Blume–Emery–Griffiths model on the oblique lattice, with J₁, J₂, J₃, K₁, h and D

The infinite oblique lattice consists of the integer points (x, y), with metric R² = 3x² + 2xy + 4y². Each site has a spin S = 0 or ±1, and H = Σ J SᵢSⱼ + Σ K Sᵢ²Sⱼ² + Σ D Sᵢ² − Σ h Sᵢ, counting each pair once, with couplings labelled by symmetry class.

class | R² | example | pairs per site
1 | 3 | (0,0) to (1,0) | 1
2 | 4 | (0,0) to (0,1) | 1
3 | 5 | (1,0) to (0,1) | 1

Bound the ground-state energy per site, E₀, for (J₁, J₂, J₃, K₁, h, D) = (4, 4, 1, 1, 10, 3), (4, 4, 4, 3, 2, 3), (3, 1, 1, 1, 1, 2) and (12, 7, 12, 4, 7, 12).

With spatial averages M = ⟨S⟩, Q = ⟨S²⟩, C = ⟨SᵢSⱼ⟩ and X = ⟨Sᵢ²Sⱼ²⟩, the energy per site is E = J₁C₁ + J₂C₂ + J₃C₃ + K₁X₁ − hM + DQ. An inequality that holds in every state of a small cluster can be averaged over all the cluster's symmetry images. That makes it a linear constraint on these moments in any configuration, periodic or not. Below, a, b, c, … are the values on a cluster's sites, in order, and brackets give the classes of their pairs. Each step adds a constraint that the last optimum violates, and minimizes E again. The steps were picked from a wider search, with the final certificate known.

For (4, 4, 1, 1, 10, 3), E = −10M + 3Q + 4C₁ + 4C₂ + C₃ + X₁. Term by term, E ≥ −19 at the moments (M, Q, C₁, C₂, C₃, X₁) = (1, 0, −1, −1, −1, 0).
On the site a (0,0), the integer N = a has ⟨N⟩ = M and ⟨N²⟩ = Q, so N(N−1) ≥ 0 gives L₁ = −M + Q ≥ 0. It was −1 at the last optimum; now linear programming gives E ≥ −16 at (1, 1, −1, −1, −1, 0).
On (0,0), (0,1) [in class 2], (a+b−1)(a+b−2) ≥ 0 gives L₂ = 1 − 3M + Q + C₂ ≥ 0. It was −2; now E ≥ −28/3 at (1/3, 1, −1, −1, −1, 0).
On (0,0), (1,0) [in class 1], (a+b)(a+b−1) ≥ 0 gives L₃ = −M + Q + C₁ ≥ 0. It was −1/3; now E ≥ −8 at (1/3, 1, −2/3, −1, −1, 0).
On the sites of L₂, (a+b)(a+b−1) ≥ 0 gives L₄ = −M + Q + C₂ ≥ 0. It was −1/3; now E ≥ −7 at (1/2, 1, −1/2, −1/2, −1, 0).
On (1,0), (0,1) [in class 3], (a+b)(a+b−1) ≥ 0 gives L₅ = −M + Q + C₃ ≥ 0. It was −1/2; now E ≥ −13/2 at (1/2, 1, −1/2, −1/2, −1/2, 0).
On the sites of L₃, −a² − b² + a²b² ≥ −1 in all 3² states, so L₆ = 1 − 2Q + X₁ ≥ 0. It was −1; now E ≥ −11/2 at (1/2, 1, −1/2, −1/2, −1/2, 1).
On the sites of L₂, −a − b + ab ≥ −1 in all 3² states, so L₇ = 1 − 2M + C₂ ≥ 0. It was −1/2; now E ≥ −5 at (0, 1, −1, −1, −1, 1).
On the triangle a (0,0), b (1,0), c (0,1) [ab in class 1; ac in 2; bc in 3], −2a − b − c + 2a² + 2ab + 2ac + bc ≥ −1 in all 3³ states, so L₈ = 1 − 4M + 2Q + 2C₁ + 2C₂ + C₃ ≥ 0. It was −2; now E ≥ −7/2 at (1/2, 1/2, 0, 0, 0, 0).
On the sites of L₈, −4a − 2b − 3c + 2a² + c² + 3ab + 4ac + 2bc + a²b² ≥ −2 in all 3³ states, so L₉ = 2 − 9M + 3Q + 3C₁ + 4C₂ + 2C₃ + X₁ ≥ 0. It was −1; now E ≥ −13/4 at (1/4, 3/4, −1/2, −1/2, 1/2, 1/2).
The certificate is E + 13/4 = (9/4)L₃ + (1/2)L₄ + (3/4)L₆ + (3/2)L₇ + (1/2)L₈ + (1/4)L₉, in which no term is negative. From above, a search of periodic cells suggests S = −1 where x − y ≡ 0 mod 4; S = 0 for 2; otherwise S = +1 (4-site cell). Per cell SᵢSⱼ sums to −2 over 4, −2 over 4 and 2 over 4 pairs, which matches the optimum, so E₀ = −13/4.
Relative to the ordering energy (a uniformly random configuration’s energy minus this one’s), 22/9 + 13/4 = 205/36, the gap went 277%, 224%, 107%, 83%, 66%, 57%, 40%, 31%, 4.4%, 0, and dropping one constraint reopens it to 31% (L₃), 4.4% (L₄), 13% (L₆), 13% (L₇), 4.4% (L₈) or 4.4% (L₉). For general couplings the multipliers are (2J₁ − 2J₂ − 6J₃ + 2K₁ + h + D)/4 on L₃, (2J₂ − 2J₃ + 2K₁ − h + D)/2 on L₄, (2J₁ + 2J₂ − 2J₃ + 2K₁ − h − D)/4 on L₆, (h − 2J₃ − 2K₁ − D)/2 on L₇, (2J₁ + 2J₂ − 2K₁ − h − D)/2 on L₈ and (2J₃ + 2K₁ + h + D − 2J₁ − 2J₂)/4 on L₉. Varying h alone, the proof holds for 9 ≤ h ≤ 11. Below 9 the structure is beaten by S = −1 where x + y ≡ 0 mod 2; otherwise S = +1 (2-site cell), with moments (0, 1, −1, −1, 1, 1). Above 11 it is beaten by S = +1 where x + y ≡ 0 mod 2; otherwise S = 0 (2-site cell), with moments (1/2, 1/2, 0, 0, 1/2, 0).

For (4, 4, 4, 3, 2, 3), E = −2M + 3Q + 4C₁ + 4C₂ + 4C₃ + 3X₁. With L₁ to L₉, E ≥ −10 at (−1, 0, −1, −1, −1, 0).
On the sites of L₃, (a+b)(a+b+1) ≥ 0 gives L₁₀ = M + Q + C₁ ≥ 0. It was −2; now E ≥ −17/3 at (−1/3, 2/3, −1/3, −1, −1, 1/3).
On the sites of L₈, (a+b+c)(a+b+c−1) ≥ 0 gives L₁₁ = −3M + 3Q + 2C₁ + 2C₂ + 2C₃ ≥ 0. It was −5/3; now E ≥ −43/10 at (−7/10, 1/2, 1/5, −1, −1, 0).
On the sites of L₈, (a+b+c)(a+b+c+1) ≥ 0 gives L₁₂ = 3M + 3Q + 2C₁ + 2C₂ + 2C₃ ≥ 0. It was −21/5; now E ≥ −3/2 at (0, 1/2, −1/2, −1/2, 1/4, 0).
On the sites of L₃, ab + a²b² ≥ 0 in all 3² states, so L₁₃ = C₁ + X₁ ≥ 0. It was −1/2, but (0, 1/2, 0, −1/2, −1/4, 0) still reaches −3/2.
On the sites of L₈, 2c² + ab + 2ac + 2bc + a²b² ≥ 0 in all 3³ states, so L₁₄ = 2Q + C₁ + 2C₂ + 2C₃ + X₁ ≥ 0. It was −1/2; now E ≥ −1 at (0, 2/3, −1/3, −2/3, 0, 1/3).
The certificate is E + 1 = L₆ + (5/6)L₁₁ + (1/6)L₁₂ + L₁₃ + L₁₄. Take S = −1 where x − y ≡ 0 mod 3; S = +1 for 2; otherwise S = 0 (3-site cell). Per cell SᵢSⱼ sums to −1 over 3, −1 over 3 and −1 over 3 pairs, and the moments are (0, 2/3, −1/3, −1/3, −1/3, 1/3), so E₀ = −1.
Relative to the ordering energy, 10/3 + 1 = 13/3, the gap went 208%, 108%, 76%, 12%, 12%, 0, and dropping one constraint reopens it to 14% (L₆), 14% (L₁₁), 3.8% (L₁₂), 12% (L₁₃) or 12% (L₁₄). The simpler choice of S = 0 everywhere has moments (0, 0, 0, 0, 0, 0), so the certificate's nonzero term is L₆ = 1, and it lies 1 above the lower bound.

For (3, 1, 1, 1, 1, 2), E = −M + 2Q + 3C₁ + C₂ + C₃ + X₁. With L₁ to L₁₄, E ≥ −1/2 at (0, 1, −1, −1/2, 0, 1).
On the sites of L₈, a² + b² + ab + ac + bc − a²b² ≥ 0 in all 3³ states, so L₁₅ = 2Q + C₁ + C₂ + C₃ − X₁ ≥ 0. It was −1/2; now E ≥ −1/6 at (1/6, 5/6, −2/3, −1/3, 0, 2/3).
On a (0,0), b (1,0), c (2,0), d (0,1), e (1,1), add these lines, whose means follow the arrows:
  −(a + c + d + e) − 3b → −7M
  3b² → 3Q
  2(ab + bc) + de → 5C₁
  2be + ad → 3C₂
  2bd + ce → 3C₃
  d²e² → X₁
Over 3⁵ states the least sum is −2, so L₁₆ = 2 − 7M + 3Q + 5C₁ + 3C₂ + 3C₃ + X₁ ≥ 0. It was −1/3; now E ≥ −1/7 at (1/7, 5/7, −4/7, −3/7, 1/7, 4/7).
The certificate is E + 1/7 = (2/7)L₃ + (1/14)L₁₁ + (11/7)L₁₃ + (9/14)L₁₅ + (1/14)L₁₆. Take S = −1 where 2x + y ≡ 0, 3 mod 7; S = 0 for 4, 6; otherwise S = +1 (7-site cell). Per cell SᵢSⱼ sums to −4 over 7, −1 over 7 and −1 over 7 pairs, and the moments are (1/7, 5/7, −4/7, −1/7, −1/7, 4/7), so E₀ = −1/7.
Relative to the ordering energy, 16/9 + 1/7 = 121/63, the gap went 19%, 1.2%, 0, and dropping one constraint reopens it to 9.9% (L₃), 2.0% (L₁₁), 32% (L₁₃), 13% (L₁₅) or 1.2% (L₁₆). The simpler choice of S = −1 where x + y ≡ 0 mod 2; otherwise S = +1 (2-site cell) has moments (0, 1, −1, −1, 1, 1), so the certificate's nonzero terms are L₁₁ = 1 and L₁₆ = 1, and it lies (1/14)·1 + (1/14)·1 = 1/7 above the lower bound.

For (12, 7, 12, 4, 7, 12), E = −7M + 12Q + 12C₁ + 7C₂ + 12C₃ + 4X₁. With L₁ to L₁₆, E ≥ −8/3 at (0, 2/3, −1/3, 0, −2/3, 1/3).
On the sites of L₈, b² + c² + ab + ac + 2bc ≥ 0 in all 3³ states, so L₁₇ = 2Q + C₁ + C₂ + 2C₃ ≥ 0. It was −1/3; now E ≥ −15/8 at (1/8, 7/8, −3/4, 1/2, −3/4, 3/4).
On a (0,−1), b (1,−1), c (−1,0), d (0,0), e (1,0), f (2,0), g (0,1), k (1,1), add:
  −(a + b + c + f + g + k) − 2(d + e) → −10M
  4(d² + e²) + 3(b² + g²) + a² + c² + f² + k² → 18Q
  5de + 2(ab + gk) + cd + ef → 11C₁
  2(ad + be + dg + ek) → 8C₂
  6(bd + eg) + 2(ac + fk) → 16C₃
  c²d² + e²f² − d²e² → X₁
Over 3⁸ states the least sum is 0, so L₁₈ = −10M + 18Q + 11C₁ + 8C₂ + 16C₃ + X₁ ≥ 0. It was −1; now E ≥ −25/18 at (1/18, 13/18, −4/9, −1/9, −4/9, 4/9).
On a (0,−1), b (1,−1), c (0,0), d (1,0), e (0,1), f (1,1), g (0,2), k (1,2), add:
  −2(a + k) − 4(b + c + d + e + f + g) → −28M
  5(b² + g²) + 4(c² + d² + e² + f²) + a² + k² → 28Q
  8(cd + ef) + 5(ab + gk) → 26C₁
  3(ac + bd + ce + df + eg + fk) → 18C₂
  8(bc + de + fg) → 24C₃
  −(a²b² + g²k²) → −2X₁
Over 3⁸ states the least sum is −6, so L₁₉ = 3 − 14M + 14Q + 13C₁ + 9C₂ + 12C₃ − X₁ ≥ 0. It was −2/9; now E ≥ −67/50 at (3/50, 7/10, −2/5, −3/25, −11/25, 2/5).
The certificate is E + 67/50 = (17/25)L₆ + (17/50)L₁₁ + (13/4)L₁₃ + (101/50)L₁₇ + (29/100)L₁₈ + (11/50)L₁₉. Take S = −1 where x ≡ 0 mod 2; otherwise S = +1 (2-site cell). Per cell SᵢSⱼ sums to −2 over 2, 2 over 2 and −2 over 2 pairs, and the moments are (0, 1, −1, 1, −1, 1), so −67/50 ≤ E₀ ≤ −1. The gap, (17/50)·1 = 17/50, comes from L₁₁ = 1. The search did not close it.
Relative to the ordering energy, 88/9 + 1 = 97/9, the gap went 15%, 8.1%, 3.6%, 3.2%, and dropping one constraint widens it to 7.1% (L₆), 3.7% (L₁₁), 16% (L₁₃), 3.9% (L₁₇), 4.9% (L₁₈) or 3.6% (L₁₉). The simpler choice of S = 0 everywhere has moments (0, 0, 0, 0, 0, 0), so the certificate's nonzero terms are L₆ = 1 and L₁₉ = 3, and it lies (17/25)·1 + (11/50)·3 = 67/50 above the lower bound.

The searches whose results were kept took 1 s.